Weighted clusters for a Kitaev–Heisenberg-type model on the square-octagon lattice, K = (−1, −1), J = 0.2

Spins 1/2 with Pauli matrices σ = (X, Y, Z) sit on the infinite square-octagon lattice (4.8²). Its 2D cell has eight sites (A1 to A8), and A5(0,1) is A5 shifted by (0,1) cells. Each cell's twelve bonds form two symmetry classes:
class 1, K₁ = −1: x-bonds A1–A8, A2–A5, A3–A4, A6–A7; y-bonds A1–A3, A2–A7, A4–A8, A5–A6 (making squares)
class 2, K₂ = −1: z-bonds A1–A2, A3–A5(0,1), A4–A6(1,1), A7–A8(−1,0) (making dimers)
H = Σ K σᵞᵢσᵞⱼ + J Σ σᵢ·σⱼ counts each bond once, with J = 0.2. Here γ is the bond's own axis. Bound the ground-state energy per site, e.

Bounds are rounded outwards (lower ones down, upper ones up). Unless stated otherwise, gaps and percentages come from the printed numbers.

Let k₁, k₂ be the means of ⟨σᵞσᵞ⟩ over each class and c₁, c₂ those of ⟨σ·σ⟩ over each class. Then e = −k₁ − 0.5 k₂ + 0.2 c₁ + 0.1 c₂. A symmetry that permutes the bonds' axes permutes X, Y and Z with them, by a rotation that includes time reversal if the permutation is odd. One bond is diagonal in Bell states, with levels 0.4, 1.2, −0.8, −0.8. Term by term, e ≥ −(3/2) × 0.8 = −1.2000.

Any state bounds e from above. These repeat a unit along the given cell vectors, perhaps with commuting or disjoint gates on top, so that interval arithmetic can evaluate them on the infinite lattice.
optimized unit | repeated by | e ≤
eight unentangled spins | (1,0) (0,1) | −0.6 + 10⁻⁶
eight spins with 12 commuting gates exp(−iθSᶻSᶻ), one a bond, in local axes | (1,0) (0,1) | −0.6853
one 16-site cluster | (1,1) (1,−1) | −0.6922
one 16-site cluster joined by three 4-site gates | (1,1) (1,−1) | −0.6933

For Anderson's cluster bound, spread one cell's total couplings, −8 for k₁, −4 for k₂, 1.6 for c₁ and 0.8 for c₂, over the matching terms in a cluster, to make an operator W. Averaged over its symmetry copies, ⟨W⟩ = 8e in the ground state, so e ≥ λ/8 for its lowest eigenvalue λ. The weights can be tuned, and other terms added with weights that cancel over equivalent places, since neither changes that average. These are six of 43 clusters tried with tuned weights, each the best trade-off of bound and simplicity in its size range, except III, picked as a weaker contrast:
I, A1 with its three neighbours and one further site: A1, A2, A3, A8, A4
II, A1 with its three neighbours and three further sites: A1, A2, A3, A8, A4, A5(0,1), A7(1,0)
III, an octagon: A1, A2, A5, A3(0,−1), A4(0,−1), A6(1,0), A7(1,0), A8
IV, A1 with its three neighbours and five further sites: A1, A2, A3, A8, A4, A5, A7, A5(0,1), A7(1,0)
V, A1 with its three neighbours and seven further sites: A1, A2, A3, A8, A4, A5, A7, A6, A6(1,1), A5(0,1), A7(1,0)
VI, a class-2 bond with its four neighbours and six further sites: A1, A2, A3, A5, A7, A8, A4, A6, A3(0,−1), A5(0,1), A7(1,0), A8(−1,0)

The table has certified lower bounds on e, with the number of free weights in brackets. The gap is from a row's best bound to the best trial state's energy, relative to that energy's magnitude, 0.6933.
cluster | sites | bonds by class | equal weights | tuned weights | added pair terms | added four-site terms | gap | seconds
I | 5 | 4+1 | −0.8183 | −0.7700 (2) | −0.7508 (6) | −0.7459 (10) | 7.6% | 0.1
II | 7 | 4+3 | −0.7471 | −0.7423 (4) | −0.7419 (19) | not run | 7.0% | 0.5
III | 8 | 4+4 | −0.9313 | none free | −0.8813 (1) | none free | 27% | 0.5
IV | 9 | 6+3 | −0.7480 | −0.7255 (6) | −0.7156 (29) | not run | 3.2% | 1
V | 11 | 8+4 | −0.7904 | −0.7212 (10) | −0.7116 (53) | not run | 2.6% | 17
VI | 12 | 8+5 | −0.7346 | −0.7187 (4) | −0.7096 (22) | not run | 2.4% | 5
On VI, tuned weights close 38% of the gap from −0.7346 and added pair terms 22%. The 7 sites of II beat the 8 of III by 0.1394.

Number the sites of VI from 1 to 12. Each row's terms share its weight evenly.
for | terms | equal weight | mean in a ground state of that W | tuned weight
k₁ | 1–3, 1–6, 2–4, 2–5 | −4 | 0.363 | −5.7
k₁ | 3–7, 4–8, 5–8, 6–7 | −4 | 0.478 | −2.3
k₂ | 1–2 | −0.8 | 0.747 | −2.1
k₂ | 3–10, 4–9, 5–12, 6–11 | −3.2 | 0.788 | −1.9
c₁ | 1–3, 1–6, 2–4, 2–5 | 0.8 | −0.093 | 1.1
c₁ | 3–7, 4–8, 5–8, 6–7 | 0.8 | 0.134 | 0.5
c₂ | 1–2 | 0.16 | 0.702 | 0.4
c₂ | 3–10, 4–9, 5–12, 6–11 | 0.64 | 0.720 | 0.4
Equal weights let k₁ be 0.363 on 1–3 but 0.478 on the equivalent 3–7. Tuning gives these two terms the weights −1.4 and −0.58, and both means become 0.488 in a mixture of the tuned W's lowest states. With these rounded weights, interval Cholesky factorization proves W ≥ −5.7505, so e ≥ −0.7189. The table's −0.7187 comes from a separate certificate, with the weights tuned to seven decimals.

That optimum still tells apart operators that the lattice makes equivalent. Added terms equalize the sets (a), (b) and (c) in turn, each the best of up to four tried, using five of the 18 further free weights.
set | added terms | mean just before its turn | weight
(a) | Z₁Z₈, Z₂Z₇ | 0.160 | −0.08
(a) | Z₃Z₁₁, Z₄Z₁₂, Z₅Z₉, Z₆Z₁₀ | 0.405 | 0.08
(b) | Z₁Z₄, Z₁Z₅, Z₂Z₃, Z₂Z₆ | −0.102 | 0.56
(b) | Z₁Z₁₀, Z₁Z₁₁, Z₂Z₉, Z₂Z₁₂ | −0.206 | −0.51
(b) | Z₇Z₁₀, Z₇Z₁₁, Z₈Z₁₂, Z₈Z₉ | −0.051 | −0.05
(c) | X₁X₄, X₂X₆, Y₁Y₅, Y₂Y₃ | −0.216 | −0.32
(c) | X₁X₁₁, X₂X₉, Y₁Y₁₀, Y₂Y₁₂ | −0.150 | 0.21
(c) | X₇X₁₀, X₈X₁₂, Y₇Y₁₁, Y₈Y₉ | −0.255 | 0.11
The eight earlier weights are now −6.5, −1.5, −2.72, −1.28, 1.53, 0.07, 0.78, 0.02. With this rounding, W ≥ −5.6979, so e ≥ −0.7123, a gain of 0.0066. With unrounded weights, the three steps bring 32%, 57% and 11% of the gain. The table's −0.7096 comes from a separate certificate, with all 22 free weights tuned to seven decimals.

The best lower bound is the table's entry for VI with added pair terms, whose certificate isn't printed. So −0.7096 ≤ e ≤ −0.6933, which is 0.0933 to 0.1096 below the unentangled state's −0.6. Diagonalizing 16 sites with periods (1,1) (1,−1) gives an uncertified −0.7004.
uncertified mean | optimum of cluster VI | best trial state | difference × coefficient in e
k₁ | 0.5120 | 0.3190 | 0.1930
k₂ | 0.5166 | 0.8001 | −0.1418
c₁ | 0.1814 | −0.2573 | −0.0877
c₂ | 0.2450 | 0.7716 | 0.0527
The last column adds up to 0.0162, which differs from cluster VI's gap of 0.0163 owing to rounding.

Retuning cluster V, without added terms, at other values of J gives these bounds, beside its uncertified means:
J | e ≥ | k₁ | k₂ | c₁ | c₂
−0.4 | −1.2871 | 0.46 | 0.61 | 0.86 | 0.86
−0.2 | −1.0401 | 0.52 | 0.58 | 0.78 | 0.76
0 | −0.8334 | 0.58 | 0.51 | 0.58 | 0.51
0.4 | −0.7142 | 0.46 | 0.33 | −0.07 | −0.32
0.6 | −0.8176 | 0.28 | 0.01 | −0.41 | −0.95
1 | −1.5906 | −0.50 | −0.37 | −1.61 | −1.34
Used as a trial state at another J, the original ground state has energy e + (c₁ + 0.5 c₂)(J − 0.2), which can't be below that row's bound. Since e ≤ −0.6933, J = 0.4 gives c₁ + 0.5 c₂ ≥ (−0.7142 + 0.6933)/0.2 ≥ −0.105 and J = 0 gives c₁ + 0.5 c₂ ≤ (−0.8334 + 0.6933)/(−0.2) ≤ 0.701.